Quantum free energy of a three-particle Fermi–Pasta–Ulam chain at T = 1/2

With ħ and Boltzmann's constant 1, H = (p_x² + p_y² + p_z²)/2 + V on the whole of space, and V = (1/2)x² − (1/2)xy + (1/2)y² − (1/2)yz + (1/2)z² + (1/2)x⁴ + (1/2)(x − y)⁴ + (1/2)(y − z)⁴ + (1/2)z⁴. Bound F = −T ln Z, where Z = tr e^(−H/T).

Bounds are rounded outwards (lower ones down, upper ones up), and the gaps between them come from the printed numbers, unless stated otherwise.

Expanded, V = x⁴ − 2x³y + 3x²y² − 2xy³ + y⁴ − 2y³z + 3y²z² − 2yz³ + z⁴ + (1/2)x² − (1/2)xy + (1/2)y² − (1/2)yz + (1/2)z².

Take a Gaussian state centred at 0 with covariances [3/10, 2/15, 1/15; 2/15, 1/3, 2/15; 1/15, 2/15, 3/10] in position and [11/10, −3/10, 0; −3/10, 6/5, −3/10; 0, −3/10, 11/10] in momentum. By Wick, ⟨x⁴⟩ = 27/100, ⟨x³y⟩ = 3/25, ⟨x²y²⟩ = 61/450, ⟨xy³⟩ = 2/15, ⟨y⁴⟩ = 1/3, ⟨y³z⟩ = 2/15, ⟨y²z²⟩ = 61/450, ⟨yz³⟩ = 3/25, ⟨z⁴⟩ = 27/100, ⟨x²⟩ = 3/10, ⟨xy⟩ = 2/15, ⟨y²⟩ = 1/3, ⟨yz⟩ = 2/15 and ⟨z²⟩ = 3/10, so ⟨H⟩ = 17/10 + 27/100 − 6/25 + 61/150 − 4/15 + 1/3 − 4/15 + 61/150 − 6/25 + 27/100 + 3/20 − 1/15 + 1/6 − 1/15 + 3/20 = 203/75. The covariances' product has eigenvalues (n + ½)² = 19/75, 77/300, 39/100, and those Bose occupations give the entropy S = Σ[(n + 1)ln(n + 1) − n ln n] ≈ 0.4535. Any state has ⟨H⟩ − TS ≥ F (Gibbs–Bogoliubov), so F ≤ 2.4800.

Oscillator states |n,m,l⟩ of frequencies 7/3, 7/3 and 7/3 have ⟨H⟩ = (27/98)n² + (27/49)nm + (27/98)m² + (27/49)ml + (27/98)l² + (284/147)n + (649/294)m + (284/147)l + 541/196, whose lowest values are 2.760, 4.968, 4.968, 5.243, 7.175, 7.726, 7.726. By Peierls's inequality their Boltzmann factors sum to at most Z, so all those with n, m, l ≤ 9 together give F ≤ 2.7448.

From below, V = (3/2)x² − (23/14)xy + (23/14)y² − (23/14)yz + (3/2)z² − 25/49 + P with P = (1/2)(x² − 3/7)² + (1/2)(x² − 2xy + y² − 4/7)² + (1/2)(y² − 2yz + z² − 4/7)² + (1/2)(z² − 3/7)² ≥ 0. Dropping P lowers every level, and leaves a harmonic well with floor −25/49, Hessian [3, −23/14, 0; −23/14, 23/7, −23/14; 0, −23/14, 3] and ω² = (44 − 3√118)/14, 3, (44 + 3√118)/14. The floor plus Σ T ln(2 sinh(ω/2T)), about −0.5102 + 0.3616 + 0.8501 + 1.1648, gives F ≥ 1.8663.

Another split, picked for its gap in a larger basis, is V = (9/2)x² − (9/2)xy + (9/2)y² − (9/2)yz + (9/2)z² − 8 + P with P = (1/2)(x² − 2)² + (1/2)(x² − 2xy + y² − 2)² + (1/2)(y² − 2yz + z² − 2)² + (1/2)(z² − 2)². Now keep P, and let Π project on the harmonic well's states of few quanta. The levels of ΠHΠ bound F from above. Replacing P by the smaller PΠ(ΠPΠ)⁻¹ΠP (Bazley–Fox) bounds it from below, and changes only finitely many harmonic levels, so the rest sum exactly. Gaps are relative to the estimated mean energy above V's minimum, Δ ≈ 2.68.
quanta | states | F ≥ | F ≤ | gap/Δ | time
1 | 4 | −0.563 | 2.666 | 120% | <0.01 s
2 | 10 | 0.994 | 2.478 | 55% | <0.01 s
3 | 20 | 2.164 | 2.458 | 11% | 0.01 s
4 | 35 | 2.429 | 2.450 | 0.78% | 0.02 s
6 | 84 | 2.44688 | 2.44737 | 0.018% | 0.07 s
8 | 165 | 2.447062 | 2.447102 | 0.0015% | 0.2 s
11 | 364 | 2.4470737 | 2.4470760 | 8.6×10⁻⁵% | 1 s
14 | 680 | 2.4470743 | 2.4470744 | 3.7×10⁻⁶% | 4 s
With 84 states the first levels lie in [2.5115, 2.5117], [3.619, 3.623], [4.645, 4.648], [4.829, 4.834], [5.407, 5.411], [6.009, 6.012], [6.09, 6.16]. With the first split, 84 states would leave an unrounded gap of 0.16% of Δ. That split's harmonic bound beats the first row's lower bound.

These are the bounds on F over a range of temperatures, with each simple method's parameters chosen anew.
T | harmonic: F ≥ | 680 states | Gaussian: F ≤ | Peierls: F ≤
1 | 1.179 | [1.966, 1.967] | 2.031 | 2.461
1/2 | 1.866 | [2.447, 2.448] | 2.480 | 2.745
1/4 | 1.979 | [2.508, 2.509] | 2.538 | 2.756
1/8 | 1.988 | [2.511, 2.512] | 2.541 | 2.756